Bound states of a network with eight attractive vertices and two leads

The wires are AB, BC, CD, DE, DG, EF, GH, GI, GJ, IN, JK, KL, KM, LN of length 1. Half-infinite leads start at E (two of them). A continuous ψ has the energy ∫ψ′² + Σαψ(vertex)², with α = −2 at B, H, I and J; α = −1 at A, C, E and L; α = 0 at D, F and K; α = 1 at G, M and N. Count the levels λ = −κ² below the continuum, and bound them.

Bounds on λ and κ are rounded outwards (lower ones down, upper ones up), and for the supersolution κ coth κℓ is rounded down and κ/sinh κℓ up. Percentages and factors come from the printed bounds, and are rounded up.

For given vertex values, named after the vertices, the least energy is approached with ψ linear on the wires and nearly constant on the leads:

C² + 3D² + E² + F² + 5G² − H² + 3K² + L² + 2M² + 3N² − 2AB − 2BC − 2CD − 2DE − 2DG − 2EF − 2GH − 2GI − 2GJ − 2IN − 2JK − 2KL − 2KM − 2LN
= (F − E)² − (H + G)² + 2(M − K/2)² + (C − B − D)² − (B + A + D)² + (A + D)² + 2(D − E/2 − G/2)² − (1/2)(E + G)² + 6(G − I/6 − J/6)² − (1/6)(I + J + 6N)² + (5/2)(K − 2J/5 − 2L/5)² − (2/5)(J + L − 5N/2)² + (L − 2N)² + (15/2)N².

With five negative squares, there are exactly five negative levels.

Cutting every wire at its midpoint lowers all levels, and forcing ψ = 0 at a vertex's neighbours raises the lowest. Either way, each attractive vertex is left at the centre of a star, whose κ solves one equation.

vertex | cut star | pinned star
A | κ[tanh(κ/2)] = 1, κ ≤ 1.544 | unbound: Σ1/ℓ = 1 ≥ 1
B, I, J | κ[2 tanh(κ/2)] = 2, κ ≤ 1.544 | unbound: Σ1/ℓ = 2 ≥ 2
C, L | κ[2 tanh(κ/2)] = 1, κ ≤ 1.044 | unbound: Σ1/ℓ = 2 ≥ 1
E | κ[2 + 2 tanh(κ/2)] = 1, κ ≤ 0.416 | unbound: Σ1/ℓ = 2 ≥ 1
H | κ[tanh(κ/2)] = 2, κ ≤ 2.4 | κ[coth(κ)] = 2, κ ≥ 1.91

So −5.76 ≤ λ₁ ≤ −3.64.

For given vertex values, the least energy plus κ²∫ψ² is a quadratic form. Its matrix Q has the diagonal α + κ×(leads) + Σκ coth κℓ and the off-diagonals −κ/sinh κℓ. At κ = 1.96, (κ coth κℓ, κ/sinh κℓ) is (2.039, 0.564) for ℓ = 1. Rounded down and applied to (1, 1, 1, 1, 1, 1, 4, 58, 2, 2, 1, 1, 1, 1), Q gives

A: 1.039×1 − 0.564×1 = 0.475
B: 2.078×1 − 0.564×(1 + 1) = 0.95
C: 3.078×1 − 0.564×(1 + 1) = 1.95
D: 6.117×1 − 0.564×(1 + 1 + 4) = 2.733
E: 6.998×1 − 0.564×(1 + 1) = 5.87
F: 2.039×1 − 0.564×1 = 1.475
G: 9.156×4 − 0.564×(1 + 58 + 2 + 2) = 1.092
H: 0.039×58 − 0.564×4 = 0.006
I: 2.078×2 − 0.564×(4 + 1) = 1.336
J: 2.078×2 − 0.564×(4 + 1) = 1.336
K: 6.117×1 − 0.564×(2 + 1 + 1) = 3.861
L: 3.078×1 − 0.564×(1 + 1) = 1.95
M: 3.039×1 − 0.564×1 = 2.475
N: 5.078×1 − 0.564×(2 + 1) = 3.386

Such a positive vector with no negative row (a supersolution) makes Q positive semidefinite, so λ₁ ≥ −3.8416. In general Q has one negative pivot for each level below −κ². Take the pivots from A to N.

At κ = 1.957 they are 1.04, 1.77, 2.89, 6.00, 6.93, 1.99, 9.09, 0.0017, 1.32, 0.890, 5.75, 3.02, 2.98, 4.59, and at 1.956 the negative one is J's −5.3, so −3.8299 ≤ λ₁ ≤ −3.8259.
At κ = 1.409 they are 0.588, 0.264, 0.141, 0.968, 4.44, 1.47, 6.72, −0.492, 1.11, 1.11, 4.28, 2.05, 2.45, 3.42, and at 1.408 the negative ones are D's −0.057 and H's −0.46, so −1.9853 ≤ λ₂ ≤ −1.9824.
At κ = 0.915 they are 0.265, −2.35, 1.85, 3.38, 3.13, 1.02, 5.81, −0.866, 0.418, 0.388, 1.83, 1.11, 1.69, 0.024, and at 0.914 the negative ones are B's −2.4, H's −0.87 and N's −0.0067, so −0.8373 ≤ λ₃ ≤ −0.8353.
At κ = 0.654 they are 0.139, −5.99, 1.42, 2.81, 2.28, 0.757, 5.18, −1.03, 0.137, −0.0069, 130, 1.27, 2.13, 0.021, and at 0.653 the negative ones are B's −6.0, H's −1.0, J's −0.0090 and N's −0.0025, so −0.4278 ≤ λ₄ ≤ −0.4264.
At κ = 0.218 they are 0.016, −62.3, 1.05, 2.11, 1.00, 0.032, −2.32, −0.560, 0.779, 0.062, −12.9, 1.11, 2.09, 0.484, and at 0.217 the negative ones are B's −63, G's −3.0, H's −0.66, K's −13 and N's −0.17, so −0.04753 ≤ λ₅ ≤ −0.04708.

Against those upper bounds, κ² of the deepest cut stars overstates the binding energies by at most 51%, 21%, a factor of 2.9, a factor of 5.6 and a factor of 51, and the supersolution, with κ set just above the numerical ground state's, overstates the first by at most 0.42%.

With R the inverse of the zero-energy form's matrix, changing one α by −1/Rᵥᵥ makes that form singular, and a level passes through zero.

vertex | α | Rᵥᵥ | the count becomes
A | −1 | 1 | 6 for α < −2
B | −2 | 0 | 5 for every α
C | −1 | 1 | 6 for α < −2
D | 0 | 0 | 5 for every α
E | −1 | −28/15 | 4 for α ≥ −13/28 ≈ −0.464
F | 0 | −13/15 | 4 for α ≥ 15/13 ≈ 1.15
G | 1 | 2/15 | 6 for α < −13/2
H | −2 | −13/15 | 4 for α ≥ −11/13 ≈ −0.846
I | −2 | −28/15 | 4 for α ≥ −41/28 ≈ −1.46
J | −2 | −22/15 | 4 for α ≥ −29/22 ≈ −1.32
K | 0 | 2/15 | 6 for α < −15/2
L | −1 | 23/15 | 6 for α < −38/23 ≈ −1.65
M | 1 | 8/15 | 6 for α < −7/8 ≈ −0.875
N | 1 | 2/15 | 6 for α < −13/2